20 electrons in a two-dimensional parabolic dot

N = 20 electrons have H = Σ½(pᵢ² + rᵢ²) + ΣV(rᵢⱼ) on ℝ², in oscillator units, with V = 10/r for each of 190 pair distances r. The ratio of the oscillator length to the effective Bohr radius is thus 10. E is the ground-state energy.

Bounds are rounded outwards (lower ones down, upper ones up), and the constants in the Onsager bound in the safe direction. Gaps come from the printed numbers.

Filling shells gives 2 × 1 + 4 × 2 + 6 × 3 + 8 × 4 = 60 for V = 0, of which 59 is internal. Keeping fractions x of the internal kinetic energy and y of the trap leaves 59√(xy).

Tangent: convexity in r² gives 1/r ≥ 3/(2 × 5.9) − r²/(2 × 5.9³). Over 190 pairs that uses 20 × 10/5.9³ = 0.97381 of the trap, so E ≥ 1 + 59√0.02619 + 2850/5.9, at least 493.59.

Pairs: give them 0.9 of the kinetic energy and 0.99 of the trap, as 1.8p²/20 + 0.99r²/40 + 10/r each. Its levels are certified to be at least 2.6379 if even and 2.6406 if odd, and the Young diagram [2¹⁰] allows the most even pairs, (190 − 80)/2 = 55. So E ≥ 1 + 59√(0.1 × 0.01) + 55 × 2.6379 + 135 × 2.6406 ≥ 504.43. Giving them everything, as Hall and Post do, yields 505.15, which is better.

Onsager: centre a countercharge 20 on the centre of mass, ρ = 0, with surface density ∝ √(7.85² − ρ²). In the plane its potential is at least 15π(1 − ρ²/123.245)/7.85, and its self-energy is 120π/7.85. Spreading each electron on a sphere of radius 7.85/√60 costs at most √60/7.85. As field energy is positive, ΣV + 0.974165 × ½Σρᵢ² ≥ 10 × (72.0365 − 19.7350) up to rounding, so E ≥ 1 + 59√0.025835 + 523.0150, at least 533.49.

From above, take the closed-shell determinant at internal frequency Ω. By relative quanta q, with 1/r in units of √(πΩ/2):
q | pairs | ⟨1/r⟩ | product
0 | 325/16 | 1 | 20.313
1 | 555/8 | 1/2 | 34.688
2 | 345/16 | 1/2 | 10.781
3 | 195/4 | 3/8 | 18.281
4 | 175/16 | 3/8 | 4.102
5 | 135/8 | 5/16 | 5.273
6 | 35/16 | 5/16 | 0.684
The sum is 94.122, so the energy is 1 + 29.5(Ω + 1/Ω) + 1179.644√Ω, and Ω = 0.13 gives E ≤ 657.09.

Relative to the shift 657.09 − 60, the gaps are 27% for the tangent, 25% for pairs and 21% for Onsager, so 533.49 ≤ E ≤ 657.09.

For other N:
N | free | tangent point | tangent bound | radius | Onsager | Ω | upper
10 | 22 | 4.7 | 148.64 | 6.3 | 143.50 | 0.16 | 196.43
19 | 56 | 5.8 | 452.14 | 7.75 | 485.18 | 0.14 | 601.61
21 | 65 | 6 | 536.66 | 8 | 583.68 | 0.13 | 715.23
40 | 170 | 7.45 | 1601.99 | 9.85 | 1872.39 | 0.12 | 2157.38